Choosing N-representability conditions beyond P, Q and G: 8 electrons in 6 orbitals of trans-difluorodiazene with its N3–F4 bond stretched to 1.80 Å

trans-difluorodiazene (F₂N₂, SMILES F/N=N/F, with its heavy atoms numbered from the left), with its N3–F4 bond stretched from 1.35 to 1.80 Å. It lies in the xy plane. Bond lengths in Å: N2–N3 1.23. We keep 8 electrons in 6 localized RHF/cc-pVDZ orbitals, and freeze the other 24. Filled in the mean field: 1 = σ(N3–F4), 2 = p(F4), 3 = pz(F4), 4 = πz(N2–N3). Empty: 5 = πz*(N2–N3), 6 = σ*(N3–F4).

H = Σ h_pq E_pq + ½ Σ (pq|rs)(E_pq E_rs − δ_qr E_ps), where E_pq = a_p†a_q + b_p†b_q, and a and b annihilate up and down electrons. Our bounds are for this finite model, defined by these rounded integrals, with h_pq = h_qp, (pq|rs) = (qp|rs) = (rs|pq) and all others zero. All energies are in millihartree.
h11 = −4474, h22 = −4836, h33 = −4834, h44 = −2866, h55 = −2489, h66 = −3678, h12 = 4, h16 = 782, h26 = −19, h34 = −25, h35 = −131, h45 = 283
(11|11) = 648, (11|22) = 634, (11|33) = 634, (11|44) = 348, (11|55) = 343, (11|66) = 571, (22|22) = 903, (22|33) = 813, (22|44) = 243, (22|55) = 241, (22|66) = 496, (33|33) = 901, (33|44) = 244, (33|55) = 242, (33|66) = 496, (44|44) = 557, (44|55) = 553, (44|66) = 439, (55|55) = 578, (55|66) = 438, (66|66) = 616
(12|12) = 33, (13|13) = 33, (14|14) = 8, (15|15) = 7, (16|16) = 212, (23|23) = 45, (26|26) = 18, (34|34) = 1, (35|35) = 4, (36|36) = 18, (45|45) = 177, (46|46) = 14, (56|56) = 16
(11|12) = −1, (11|16) = −106, (11|26) = 3, (11|34) = 4, (11|35) = 18, (11|45) = −72, (22|12) = −3, (22|16) = −236, (22|26) = 6, (22|34) = −1, (22|35) = 37, (22|45) = −33, (33|12) = −3, (33|16) = −236, (33|26) = 5, (33|34) = −2, (33|35) = 43, (33|45) = −35, (44|12) = 3, (44|16) = 115, (44|26) = −1, (44|34) = −2, (44|35) = −15, (44|45) = −8, (55|12) = 2, (55|16) = 114, (55|26) = −1, (55|34) = −4, (55|35) = −17, (55|45) = 14, (66|12) = −2, (66|16) = 29, (66|26) = 1, (66|34) = 4, (66|35) = 7, (66|45) = −112
(12|16) = 1, (12|26) = −23, (12|45) = 4, (13|14) = 3, (13|15) = −1, (13|36) = −23, (13|46) = 3, (13|56) = −4, (14|15) = −6, (14|46) = 10, (14|56) = −9, (15|36) = −2, (15|46) = −9, (15|56) = 10, (16|26) = −3, (16|34) = 3, (16|35) = −21, (16|45) = −49, (23|25) = 3, (26|45) = 1, (34|45) = −9, (35|45) = −4, (36|56) = 1, (46|56) = −13

How cheaply can we bound the energy E of the lowest singlet to within 0.2? The variational 2-RDM (two-electron reduced density matrix) lower bound, or bootstrap, is a semidefinite program. Its unknowns are the one- and two-body moments (expectation values), and it minimizes ⟨H⟩ under conditions that the true state meets. The moments that it finds, the minimizer, need not be those of any state. They can be taken real, and averaged over spin rotations and the changes of orbitals' signs that leave H unchanged. We start with the sum rules ⟨N⟩ = 8, ⟨E_pq N⟩ = 8⟨E_pq⟩ and ⟨S²⟩ = 0, and with ⟨O†O⟩ ≥ 0 for every O that removes two electrons (the P condition), adds two (Q) or moves one (G). At each step we try further conditions, going on to larger ones, up to a limit, if none gains much. We shortlist them by their results, and from that list keep the cheapest that meets the target, or else the cheapest that gains at least nine tenths as much as the best.

For orbital 1, say, α1 = a1†a1, β1 = b1†b1, α1′ = 1 − α1, n1 = E11, m1 = 2 − n1, S1 is its spin, and z1 and d1 project on zero and double occupation. A configuration lists the number of electrons in each orbital. The upper bound comes from a trial state, here the lowest singlet eigenvector, at −19685.562. Its main configurations, with their weights rounded down, are 222200 88.6%, 022202 5.1%, 222020 4.4%, 122201 0.57%, 122111 0.43%, 022022 0.28%. Numbers are computed in floating point unless they are called proved. Proved bounds are rounded outwards. Unproved energies and gains can be off by 1 in their last digit, as we round them so that they add up. Working uses the printed numbers, an expectation value given without working uses the unrounded moments, and a 0 may be a small number rounded.

Step 1. P, Q and G give −19688.313, which leaves a gap of 2.751. We show a few of the moments, rounded, in units of 10⁻⁴. We mostly pick ones that differ a lot from the trial state's, or that a test below depends on.
moment | meaning | trial state | minimizer
m1m4 | holes in σ(N3–F4) times holes in πz(N2–N3) | 172 | 362
m4n5 | holes in πz(N2–N3) times electrons in πz*(N2–N3) | 1978 | 2081
m4n6 | holes in πz(N2–N3) times electrons in σ*(N3–F4) | 176 | 383
n5n6 | electrons in πz*(N2–N3) times electrons in σ*(N3–F4) | 188 | 367
E61² | a pair from σ(N3–F4) to σ*(N3–F4) | −4523 | −4599
E41E65 | electrons from σ(N3–F4) to πz(N2–N3) and from πz*(N2–N3) to σ*(N3–F4) | 535 | 853
E51E64 | electrons from σ(N3–F4) to πz*(N2–N3) and from πz(N2–N3) to σ*(N3–F4) | 367 | 857
Against the trial state, the minimizer changes the terms of H that move no electrons by +3.31. Among the others, it saves most on moving two electrons from σ(N3–F4) and πz(N2–N3) to πz*(N2–N3) and σ*(N3–F4) (−2.56), then a pair from σ(N3–F4) to σ*(N3–F4) (−1.61), then a pair from πz(N2–N3) to πz*(N2–N3) (−1.19).
With K = n5 + n6 electrons excited, ⟨K(K − 1)⟩/⟨K⟩ would be 1 for double excitations alone. It is 1.08 in the trial state and 1.25 in the minimizer, whose excitations come in larger bunches.

Erdahl's T1 condition is ⟨O†O + OO†⟩ ≥ 0 for any sum O of products of three annihilators. The three-body terms cancel. T2 is like T1, but for products of a creator followed by two annihilators. The negative eigenvalues of the whole T1 matrix, over spin orbitals, add up to −708 in those units, with most weight on products of the orbitals 456 (23%), 156 (17%), 145 (14%) and 146 (14%). Those of T2 add up to −4299, led by 1†45 (7%), 6†16 (6%), 4†16 (6%) and 6†45 (6%).

To find the numbered tests, we scan thousands of simple inequalities at the minimizer, and pick a few that it breaks, favouring short ones with a large estimated gain.

(1) X = α1′ + β5 − β4′ takes integer values, so X(X − 1) ≥ 0.
⟨½X(X − 1)⟩ = ⟨β4′ − α1′β4′ + α1′β5 − β4′β5⟩ = 535 − 102 + 87 − 526 = −6, which is impossible. The trial state gives 4.8. Mixing in 6/10.8 ≈ 56% of the trial state would repair it, so alone it can close at most that much of the gap.

(2) This tests the amplitude for moving two electrons from σ(N3–F4) and πz*(N2–N3) to πz(N2–N3) and σ*(N3–F4) with the T1 operators u = a4a5b6, v = a1a6b6 and w = a1a5b5, writing (u,v) for ⟨u†v + vu†⟩.
(u,u) = ⟨α4α5β6 + α4′α5′β6′⟩ = ⟨α4′ − α4′α5 − α4′β6 + α5β6⟩ = 535 − 526 − 102 + 99 = 6
(v,v) = ⟨α1α6β6 + α1′α6′β6′⟩ = ⟨α1′ − α1′α6 − α1′β6 + α6β6⟩ = 628 − 628 − 589 + 602 = 13
(w,w) = ⟨α1α5β5 + α1′α5′β5′⟩ = ⟨α1′ − α1′α5 − α1′β5 + α5β5⟩ = 628 − 83 − 87 + 506 = 964
(u,v) = ⟨a1†a6†a5a4⟩ = 0
(u,w) = ⟨a4†b6†b5a1⟩ = 209
(v,w) = ⟨a6†b6†b5a5⟩ = 71
For O = 6u + 2v − w, (O,O) = 36(6) + 4(13) + 964 + 24(0) − 12(209) − 4(71) = −1560, which is impossible. The trial state gives 241.

Braces limit O to some orbitals. Three sets in braces give the orbitals for each of O's three factors. We can ask that a few orbitals have a positive reduced density matrix, with only the electron numbers and spins that the other orbitals can complete. Its higher moments are new unknowns, shared with any other condition on those orbitals.
A condition's cost is its number of Lagrange multipliers: one for an equation or inequality, and r(r + 1)/2 for each spin block with r rows, which makes 2034 for P, Q and G. Its least eigenvalue is that of its matrix at the current minimizer, in the moments' units, with a row for each distinct product of operators. Its gain is the rise in the bound when we add it and solve again. A density matrix has a row for each allowed state. Higher moments are chosen to make the least eigenvalue as large as possible, even where kept conditions share them.
To search for good orbitals for a type of condition, we estimate the gains of many choices, solve with up to three of the most promising, and list the best. Other candidates may just take the orbitals of a numbered test. In all we solve with 14 conditions, and list 7.
condition | cost | least eigenvalue | gain
(1) alone | 1 | – | 0.058
(2) alone | 1 | – | 0.727
(2) with any coefficients | 6 | −41 | 0.823
T1 on {4,5,6} | 37 | −12 | 0.261
T2 on {1,2} | 39 | 0.08 | 0.000
density matrix of {1,4,5} | 91 | −3.9 | 0.599
T1 on {5,6}{1,4,5}{1,4,6} | 181 | −71 | 1.364
We keep T1 on {5,6}{1,4,5}{1,4,6}, and the gap falls to 1.387.

Step 2.
moment | meaning | trial state | minimizer
m1m4 | holes in σ(N3–F4) times holes in πz(N2–N3) | 172 | 118
m1n5 | holes in σ(N3–F4) times electrons in πz*(N2–N3) | 188 | 120
m1n6 | holes in σ(N3–F4) times electrons in σ*(N3–F4) | 2329 | 2373
m2n6 | holes in p(F4) times electrons in σ*(N3–F4) | 7 | 16
E61E54 | electrons from σ(N3–F4) to σ*(N3–F4) and from πz(N2–N3) to πz*(N2–N3) | 889 | 1061

The negative eigenvalues of T1 add up to −138, led by 145 (18%), 456 (13%), 156 (11%) and 166 (8%). Those of T2 add up to −1130, led by 1†16 (7%), 6†45 (6%), 1†45 (5%) and 6†16 (5%).

(3) X = n6 − m1 − m2, the electrons in σ(N3–F4), p(F4) and σ*(N3–F4) less 4, takes integer values, so X² ≥ X.
⟨X⟩ = ⟨n6 − m1 − m2⟩ = 1272 − 1234 − 9 = 29
⟨X²⟩ = ⟨m1 + m2 + n6 + 2 z1 + 2 z2 + 2 d6 + 2 m1m2 − 2 m1n6 − 2 m2n6⟩ = 1234 + 9 + 1272 + 2(559) + 2(3) + 2(575) + 2(1) − 2(2373) − 2(16) = 13
⟨½X(X − 1)⟩ = ½(13) − ½(29) = −8, which is impossible. The trial state gives 2.4.

(4) X = n6 − m1, the electrons in σ(N3–F4) and σ*(N3–F4) less 2, takes integer values, so X² ≥ X.
⟨X⟩ = ⟨n6 − m1⟩ = 1272 − 1234 = 38
⟨X²⟩ = ⟨m1 + n6 + 2 z1 + 2 d6 − 2 m1n6⟩ = 1234 + 1272 + 2(559) + 2(575) − 2(2373) = 28
⟨½X(X − 1)⟩ = ½(28) − ½(38) = −5, which is impossible. The trial state gives 3.8. So alone it can close at most 5/8.8 ≈ 57% of the gap.

Doublet or quartet limits O to that spin.
We solve with 19 conditions, and list 11.
condition | cost | least eigenvalue | gain
(4) alone | 1 | – | 0.044
(2) with any coefficients | 6 | 3.5 | 0.000
density matrix of {1,2} | 15 | 0 | 0.000
density matrix of {1,6} | 15 | −0.68 | 0.044
(3) for every choice of orbitals | 20 | – | 0.089
T1 on {3,4,5} | 37 | −7.2 | 0.114
quartet T2 on {3,4,5}†{1,5,6}{4,5,6} | 171 | −6.1 | 0.219
quartet T1 | 210 | 0 | 0.000
T1 on {3,4,5,6} | 220 | −7.7 | 0.213
density matrix of {1,4,5,6} | 507 | −1.1 | 1.078
T1 on {4,5}{1,3,5,6}{1,4,5,6} | 510 | −11 | 0.458
The last addition has cut the gain of (2) with any coefficients from 0.823 to 0.000. We keep the density matrix of {1,4,5,6}, and the gap falls to 0.309.

Step 3.
moment | meaning | trial state | minimizer
m3 | holes in pz(F4) | 23 | 29
m4n6 | holes in πz(N2–N3) times electrons in σ*(N3–F4) | 176 | 192
S1·S6 | spin correlation of σ(N3–F4) and σ*(N3–F4) | −65 | −61
E61E53 | electrons from σ(N3–F4) to σ*(N3–F4) and from pz(F4) to πz*(N2–N3) | 609 | 679
E61E54 | electrons from σ(N3–F4) to σ*(N3–F4) and from πz(N2–N3) to πz*(N2–N3) | 889 | 915

The negative eigenvalues of T1 add up to −37, led by 456 (19%), 156 (13%), 146 (11%) and 145 (10%).

We solve with 8 conditions, and list 5.
condition | cost | least eigenvalue | gain
quartet T1 | 210 | 0 | 0.000
T1 on {3,4,5,6} | 220 | −2.0 | 0.006
T1 on {1,2,6}{3,4,5}{3,4,5} | 423 | −3.3 | 0.063
density matrix of {1,3,4,5} | 507 | −0.22 | 0.156
T1 on {4,5}{1,3,5,6}{1,4,5,6} | 510 | −2.8 | 0.061
We keep the density matrix of {1,3,4,5}, and the gap falls to 0.153.

T2′ extends T2 by letting each of its two squares add its own single annihilators, on any of the same orbitals, to O.
These three additions cost 1195, and meet the target. Leaving out each addition in turn would lose 0.000, 0.765 and 0.156. So T1 on {5,6}{1,4,5}{1,4,6}, the costliest that the target can spare, could now be dropped, which would save 181 and leave a gap of 0.153. For comparison, P, Q and G would leave 0.743 with all of T1 at a cost of 2695, or 0.055 with all of T2′ at a cost of 30201.

For the conditions that we kept, the Lagrange multipliers write H as a constant plus terms with nonnegative expectation values (a sum-of-squares certificate, too long to print). Rounding them and the trial state, checking in exact arithmetic and rounding the result outwards proves −19685.716 ≤ E ≤ −19685.562.
Evaluating the certificate in the trial state shows where the remaining gap is, rounded so as to add up: 0.050 in Q, 0.052 in G, 0.047 in the density matrix of {1,4,5,6} and 0.004 in the density matrix of {1,3,4,5}. The other conditions have under 0.001 each.